Weighted clusters for the spin-1/2 Heisenberg model in a field on a 3/8-depleted simple cubic lattice, J = (0.6, 0.2, 1, 0.4), h = 0.4

Spins 1/2 sit on an infinite simple cubic lattice with 3/8 of its sites removed. Its 3D cell has five sites (A1, A2, B1, B2, C), and B1(1,0,0) is B1 shifted by (1,0,0) cells. Each cell's ten bonds form four symmetry classes:
class 1, J₁ = 0.6: A1–B1, A1–B1(1,0,0), A2–B2, A2–B2(−1,0,0) (making chains)
class 2, J₂ = 0.2: B1–B2(0,0,1), B1–B2(−1,0,1) (making chains)
class 3, J₃ = 1: A1–A2, A1–A2(1,0,0) (making chains)
class 4, J₄ = 0.4: A1–C, A2–C(0,1,0) (making three-site paths)
H = Σ J Sᵢ·Sⱼ − h Σ Sᶻᵢ counts each bond once, with h = 0.4 and ħ = 1. Bound the ground-state energy per site, e.

Bounds are rounded outwards (lower ones down, upper ones up), and the levels in the term-by-term sum down. Unless stated otherwise, gaps and percentages come from the printed numbers.

Let c₁, c₂, c₃, c₄ be the means of ⟨S·S⟩ over each class and m(A), m(B), m(C) those of ⟨Sᶻ⟩ over each letter's sites. Then e = 0.48 c₁ + 0.08 c₂ + 0.4 c₃ + 0.16 c₄ − 0.16 m(A) − 0.16 m(B) − 0.08 m(C). Let each bond take the field (1/9)|J| from an A site, 0.25 |J| from a B site and 0.5 |J| from a C site. One bond splits by its total Sᶻ, with levels −0.15 ± √(0.3² + (1/24)²), 1/24, 31/120 in class 1; −0.15, 0.05, 0, 0.1 in class 2; −0.75, 0.25, 5/36, 13/36 in class 3; −0.1 ± √(0.2² + (7/90)²), −1/45, 2/9 in class 4. Term by term, e ≥ −(4/5) × 0.4529 − (2/5) × 0.15 − (2/5) × 0.75 − (2/5) × 0.3146 > −0.8482.

Any state bounds e from above. These repeat a unit along the given cell vectors, perhaps with commuting or disjoint gates on top, so that interval arithmetic can evaluate them on the infinite lattice.
optimized unit | repeated by | e ≤
ten unentangled spins | (1,2,0) (1,0,0) (0,0,1) | −0.3122
ten spins with 20 commuting gates exp(−iθSᶻSᶻ), one a bond, in local axes | (1,2,0) (1,0,0) (0,0,1) | −0.3817
two 10-site clusters | (2,0,0) (1,2,0) (0,0,1) | −0.3692
two 10-site clusters joined by four 4-site gates | (2,0,0) (1,2,0) (0,0,1) | −0.3882

For Anderson's cluster bound, spread one cell's total couplings, 2.4 for c₁, 0.4 for c₂, 2 for c₃, 0.8 for c₄, −0.8 for m(A), −0.8 for m(B) and −0.4 for m(C), over the matching terms in a cluster, to make an operator W. Averaged over its symmetry copies, ⟨W⟩ = 5e in the ground state, so e ≥ λ/5 for its lowest eigenvalue λ. The weights can be tuned, and other terms added with weights that cancel over equivalent places, since neither changes that average. These are five of 38 clusters tried with tuned weights, each the best trade-off of bound and simplicity in its size range, except IV, picked as a weaker contrast:
I, a class-1 bond with six of its seven neighbours: A1, B1, A1(−1,0,0), A2, B1(1,0,0), B2(0,0,1), C, A2(1,0,0)
II, a class-1 bond with its seven neighbours and one further site: A1, B1, A1(−1,0,0), A2, B1(1,0,0), B2(0,0,1), C, A2(1,0,0), B2(−1,0,1), B2
III, A1 with its five neighbours and six further sites: A1, C, A2, A2(1,0,0), B2, B1, B1(1,0,0), B2(0,0,1), A1(1,0,0), A1(−1,0,0), B2(1,0,1), B2(−1,0,1)
IV, a class-2 bond with its six neighbours and four further sites: B1, B2(0,0,1), A1, A2(0,0,1), B1(1,0,0), B2(−1,0,1), A1(−1,0,0), A2(1,0,1), A2, A1(0,0,1), C, C(0,1,1)
V, A1 with its five neighbours and eight further sites: A1, C, A2, A2(1,0,0), B2, B1, B1(1,0,0), B2(0,0,1), A1(1,0,0), A1(−1,0,0), B2(1,0,0), B2(−1,0,0), B2(1,0,1), B2(−1,0,1)

The table has certified lower bounds on e, with the number of free weights in brackets. The gap is from a row's best bound to the best trial state's energy, relative to that energy's magnitude, 0.3882.
cluster | sites | bonds by class | equal weights | tuned weights | added pair terms | added three-site terms | gap | seconds
I | 8 | 3+2+3+1 | −0.4974 | −0.4274 (10) | −0.4254 (32) | −0.4246 (107) | 9.4% | 2
II | 10 | 5+3+3+1 | −0.4766 | −0.4231 (15) | −0.4171 (57) | not run | 7.4% | 3
III | 12 | 6+4+4+1 | −0.4809 | −0.4187 (9) | −0.4119 (31) | −0.4103 (108) | 5.7% | 19
IV | 12 | 6+3+4+2 | −0.5006 | −0.4569 (7) | −0.4557 (27) | −0.4549 (123) | 17% | 27
V | 14 | 8+4+4+1 | −0.4574 | −0.4137 (11) | −0.4068 (51) | not run | 4.8% | 26
On V, tuned weights close 63% of the gap from −0.4574 and added pair terms 10%. The 10 sites of II beat the 12 of IV by 0.0378.

Number the sites of V from 1 to 14. Each row's terms share its weight evenly.
for | terms | equal weight | mean in a ground state of that W | tuned weight
c₁ | 1–6, 1–7 | 0.6 | −0.217 | 1.59
c₁ | 3–5, 4–5 | 0.6 | −0.343 | 0.29
c₁ | 3–12, 4–11 | 0.6 | −0.374 | 0.31
c₁ | 6–10, 7–9 | 0.6 | −0.467 | 0.21
c₂ | 6–8, 7–8 | 0.2 | −0.289 | 0.19
c₂ | 6–14, 7–13 | 0.2 | −0.244 | 0.21
c₃ | 1–3, 1–4 | 1 | −0.245 | 1.71
c₃ | 3–10, 4–9 | 1 | −0.419 | 0.29
c₄ | 1–2 | 0.8 | −0.541 | 0.8
m(A) | 1 | −0.16 | −0.004 | −0.69
m(A) | 3, 4 | −0.32 | −0.087 | −0.07
m(A) | 9, 10 | −0.32 | 0.164 | −0.04
m(B) | 5 | −0.1 | 0.203 | −0.06
m(B) | 6, 7 | −0.2 | −0.135 | −0.55
m(B) | 8 | −0.1 | 0.361 | −0.07
m(B) | 11, 12 | −0.2 | 0.275 | −0.05
m(B) | 13, 14 | −0.2 | 0.446 | −0.07
m(C) | 2 | −0.4 | 0.114 | −0.4
Equal weights let c₁ be −0.467 on 6–10 but −0.217 on the equivalent 1–6. Tuning gives these two terms the weights 0.11 and 0.80, and both means become −0.328 in a mixture of the tuned W's lowest states. For total Sᶻ = 0, 1, 2, 3, 4, W's lowest levels are −2.0565, −2.0670, −2.0689, −2.0542, −1.9743, and no other sector goes below the least of them. With these rounded weights, interval Cholesky factorization proves W ≥ −2.0689, so e ≥ −0.4138. The table's −0.4137 comes from a separate certificate, with the weights tuned to seven decimals.

That optimum still tells apart operators that the lattice makes equivalent. Added terms equalize the sets (a), (b) and (c) in turn, each the best of up to four tried, using four of the 40 further free weights.
set | added terms | mean just before its turn | weight
(a) | SˣSˣ + SʸSʸ on 1–13, 1–14 | 0.156 | −0.16
(a) | SˣSˣ + SʸSʸ on 8–9, 8–10 | 0.235 | 0.16
(b) | SˣSˣ + SʸSʸ on 1–8 | 0.149 | −0.16
(b) | SˣSˣ + SʸSʸ on 9–13, 10–14 | 0.238 | 0.16
(c) | SˣSˣ + SʸSʸ on 5–11, 5–12 | 0.219 | 0.03
(c) | SˣSˣ + SʸSʸ on 6–7 | 0.184 | −0.1
(c) | SˣSˣ + SʸSʸ on 8–13, 8–14 | 0.255 | 0.07
The 18 earlier weights are now 1.54, 0.3, 0.32, 0.24, 0.18, 0.22, 1.71, 0.29, 0.8, −0.66, −0.08, −0.06, −0.06, −0.57, −0.05, −0.06, −0.06, −0.4. With this rounding, W ≥ −2.0530, so e ≥ −0.4106, a gain of 0.0032. With unrounded weights, the three steps bring 40%, 37% and 23% of the gain. The table's −0.4068 comes from a separate certificate, with all 51 free weights tuned to seven decimals.

The best lower bound is the table's entry for V with added pair terms, whose certificate isn't printed. So −0.4068 ≤ e ≤ −0.3882, which is 0.0760 to 0.0946 below the unentangled state's −0.3122. Diagonalizing 10 sites with periods (2,0,0) (1,1,0) (0,0,1) gives an uncertified −0.4028.
uncertified mean | optimum of cluster V | best trial state | difference × coefficient in e
c₁ | −0.3271 | −0.3182 | 0.0043
c₂ | −0.2335 | −0.1423 | 0.0073
c₃ | −0.3509 | −0.3484 | 0.0010
c₄ | −0.2325 | −0.1747 | 0.0092
m(A) | −0.0051 | −0.0067 | 0.0003
m(B) | 0.1656 | 0.1746 | −0.0014
m(C) | 0.3473 | 0.3741 | −0.0021
The last column adds up to 0.0186, which is cluster V's gap.

Retuning cluster III, without added terms, at other values of h gives these bounds, beside some of its uncertified means:
h | e ≥ | m(A) | m(B) | m(C)
0 | −0.3897 | 0.00 | 0.00 | 0.00
0.2 | −0.3969 | −0.004 | 0.08 | 0.22
0.6 | −0.4513 | 0.01 | 0.24 | 0.43
0.8 | −0.4904 | 0.02 | 0.29 | 0.45
1.2 | −0.5878 | 0.05 | 0.38 | 0.47
Used as a trial state at another h, the original ground state has energy e + (−0.4 m(A) − 0.4 m(B) − 0.2 m(C))(h − 0.4), which can't be below that row's bound. Since e ≤ −0.3882, h = 1.2 gives 0.4 m(A) + 0.4 m(B) + 0.2 m(C) ≤ (−0.5878 + 0.3882)/(−0.8) ≤ 0.250 and h = 0 gives 0.4 m(A) + 0.4 m(B) + 0.2 m(C) ≥ (−0.3897 + 0.3882)/0.4 ≥ −0.004.